Two proposed lower bounds for masses 3, 1 and 1 and charges −1, −1/2 and 3

In the 3D continuum (ħ = 1), three particles with masses 3, 1 and 1 and charges −1, −1/2 and 3 have
H = p₁²/6 + p₂²/2 + p₃²/2 + 1/(2r₁₂) − 3/r₁₃ − 3/(2r₂₃).
E is the bottom of the spectrum at zero total momentum, with no exchange symmetry imposed.
Test these claims.
(a) Particle 1 has at least −27/8, and screens particle 2's attraction from 3/2 to 1, so E ≥ −27/8 − (1/2)·1²/2.
(b) p₃² = (p₁ + p₂)² ≤ 2p₁² + 2p₂² decouples the particles, with masses 3/7 and 1/3. Dropping the repulsion, E ≥ −(3/7)·3²/2 − (1/3)·(3/2)²/2.

Final and intermediate bounds are rounded outwards (lower ones down, upper ones up), with their coefficients rounded in the safe direction and the masses around a fixed centre up. The gap comes from the printed bounds.

1. A trial state. Any state's mean energy bounds E from above. Put r₁₂ = x + y, r₁₃ = x + z, r₂₃ = y + z, with volume r₁₂r₁₃r₂₃ dx dy dz. For the weight exp(−αx − βy − γz), let Π = αβγ. In units of 1/Π³, the overlap (the integral of 1) is 2(α + β + γ)(αβ + αγ + βγ) − 4Π, and the integral of 1/r₁₂ is 2α²β² + (α + β + γ)Π. By parts, ψ = e^(−F) has ⟨p²⟩ = ⟨∇²F⟩/2. Take ψ = exp(−r₁₂/2 − 3r₁₃ − r₂₃/2).
ψ² has (α, β, γ) = (7, 2, 7), Π = 98 and overlap 2·16·77 − 4·98 = 2072. 1/r₁₂ gives 2·14² + 1568 = 1960, 1/r₁₃ gives 2·49² + 1568 = 6370 and 1/r₂₃ gives 2·14² + 1568 = 1960.
Then p₁² gives (1/2)·1960 + 3·6370 = 20090, p₂² gives (1/2)·1960 + (1/2)·1960 = 1960 and p₃² gives 3·6370 + (1/2)·1960 = 20090. The kinetic energy is (1/6)·20090 + (1/2)·1960 + (1/2)·20090 = 43120/3 and the net attraction is −(1/2)·1960 + 3·6370 + (3/2)·1960 = 21070.
Multiplying the exponents by λ gives ⟨H⟩ ≤ 6.93694λ² − 10.1689λ. At λ ≈ 0.7330, E ≤ −10.1689²/(4·6.93694) ≤ −3.7266.

2. A bound that holds. Since p₃² = (p₁ + p₂)² = 0.35p₁² − 7p₂²/13 + (20/13)(0.65p₁ + p₂)², the kinetic energy is at least that of masses 1.47 and 13/6 around a fixed centre. Without 1/(2r₁₂) the ground state is exp(−4.41r₁₃ − 13r₂₃/4), at −6.615 − 39/16 = −9.0525, and the next level is 117/64 higher. The bare ground state has ⟨r₁₂⟩ = 3/8.82 + 3/(13/2) − (3·4.41² + 7·4.41·(13/4) + 3·(13/4)²)/(2·7.66³) ≤ 0.5900, so by Cauchy–Schwarz 1/(2r₁₂) is at least (1/2)/0.5900 times its projector. That lifts this one state and leaves the next level where it is.
E ≥ −9.0525 + min((1/2)/0.5900, 117/64) ≥ −8.2051.

3. The claims.
(a) comes to −3.625, and is false: the trial state lies at least 0.1016 below it. By Newton's theorem 1/(2r₂₃) is the most that a spherical cloud can repel, so this is an upper bound.
(b) comes to −2.3036 (rounded down), and is false: the trial state lies at least 1.423 below it. That raises the kinetic energy, where a lower bound has to lower it.

Result: −8.2051 ≤ E ≤ −3.7266. The gap is 120% of the trial state's total binding, 3.7266.